Three different atoms in a one-dimensional trap

Atoms A, B and C of masses 1, 3 and 4 move on a continuous line, each in a harmonic trap with ħ = ω = 1. Pairs repel by gδ(x − x′), with g(AB) = 1, g(AC) = 3 and g(BC) = 3. E is the third level of even parity of the internal motion, without the centre of mass's ½.

Bounds are rounded outwards (lower ones down, upper ones up). Gaps come from the printed numbers.

In mass-scaled coordinates this is a plane oscillator, where a pair of reduced mass μ makes a δ line of strength γ = g√μ: 1√(3/4) = 0.86603 for AB, 3√(4/5) = 2.6833 for AC and 3√(12/7) = 3.9279 for BC. Each ordering fills a wedge of angle φ, with cos²φ = (3/4) × (4/5)/1² = 3/5 (39.232°) for BAC, cos²φ = (3/4) × (12/7)/3² = 1/7 (67.792°) for ABC and cos²φ = (4/5) × (12/7)/4² = 3/35 (72.976°) for ACB. Free levels are 1, 3, 3, 3, 5, 5, 5, 5, …, and hard cores on all three pairs give 3 + 180°/72.976° in ACB, so 3 ≤ E ≤ 5.467.

In the free states with (2, 0), (1, 1) and (0, 2) quanta along and across AB, √π V = 0.86603 × [[1, 0, 0], [0, 0, 0], [0, 0, 1/2]] + 2.6833 × [[11/25, 0.2771, 9/25], [0.2771, 18/25, 0.0693], [9/25, 0.0693, 17/50]] + 3.9279 × [[19/49, 0.1414, 9/49], [0.1414, 18/49, −0.3888], [9/49, −0.3888, 73/98]] ≈ [[3.570, 1.299, 1.687], [1.299, 3.375, −1.341], [1.687, −1.341, 4.271]], with eigenvalues 0.838, 4.698 and 5.680, so first order estimates 3 + 4.698/√π = 5.651, beyond even the hard-core value.

Weinstein weakens each line by letting it act on only n Hermite modes. With G their free resolvent, each negative eigenvalue of 1/γ + G(ε) is a level lifted above ε. Take ε = 3.4 and the mode exp(−x²/2), which leaves 2.9 for the motion across. On one line G = Γ(−1.2)/2Γ(−0.7) = −0.56754. Between lines √π G = Σⱼ C(2j, j) 4⁻ʲ cos²ʲφ/(2j + 1 − ε):
AB and AC: −1/2.4 − (3/10)/0.4 + (27/200)/1.6 + (27/400)/3.6 + (567/16000)/5.6 + …, so the whole series gives G = −0.59387
AB and BC: −1/2.4 − (1/14)/0.4 + (3/392)/1.6 + (5/5488)/3.6 + 0.000114/5.6 + …, so G = −0.33297
AC and BC: −1/2.4 − (3/70)/0.4 + (27/9800)/1.6 + 0.000197/3.6 + 1.48×10⁻⁵/5.6 + …, so G = −0.29452.
On AB, AC and BC, 1/γ + G = [[1.15470 − 0.56754, −0.59387, −0.33297], [−0.59387, 0.37268 − 0.56754, −0.29452], [−0.33297, −0.29452, 0.25459 − 0.56754]], with eigenvalues −0.848, −0.00047 and 0.928. Of four free levels under 3.4, two can stay, so E ≥ 3.4. At 3.45, [[0.676, −0.540, −0.317], [−0.540, −0.106, −0.283], [−0.317, −0.283, −0.224]] lifts one of four, too few.

Rayleigh–Ritz with polynomials in each wedge's polar coordinates gives upper bounds. Gaps are relative to the shift from 3, about 1.20.
n | trial functions | lower | upper | gap | time
1 | hard cores | 3.40 | 5.47 | 173% | 70 ms
2 | 19 | 4.16 | 4.32 | 13% | 80 ms
4 | 61 | 4.19489 | 4.19569 | 0.067% | 90 ms
8 | 127 | 4.19548 | 4.19564 | 0.013% | 0.14 s
16 | 271 | 4.195595 | 4.195639 | 0.0037% | 0.25 s
32 | 433 | 4.195625 | 4.195639 | 0.0012% | 0.73 s
So 4.195625 ≤ E ≤ 4.195639. Eight modes give 4.015 without AB (whose trial ⟨V⟩ is 0.170), 3.787 without AC (whose trial ⟨V⟩ is 0.231) and 3.679 without BC (whose trial ⟨V⟩ is 0.133).

The same methods enclose the other low levels of this symmetry.
level | free | bounds (lower at n = 8) | all cores hard
lowest | 1 | [2.6700, 2.6716] | 1 + 180°/72.976° ≈ 3.467 in ACB
second | 3 | [3.261067, 3.261079] | 1 + 180°/67.792° ≈ 3.655 in ABC
fourth | 3 | [4.5401, 4.5447] | 1 + 180°/39.232° ≈ 5.588 in BAC
fifth | 5 | [5.236381, 5.236414] | 3 + 180°/67.792° ≈ 5.655 in ABC
sixth | 5 | [5.527933, 5.527938] | 1 + 360°/72.976° ≈ 5.933 in ACB

Scaling all couplings:
g(AB), g(AC), g(BC) | lower at n = 16 | upper
0.1, 0.3, 0.3 | 3.2413690 | 3.2413695
0.5, 1.5, 1.5 | 3.8361689 | 3.8361790
2, 6, 6 | 4.577088 | 4.577145
10, 30, 30 | 5.312389 | 5.312402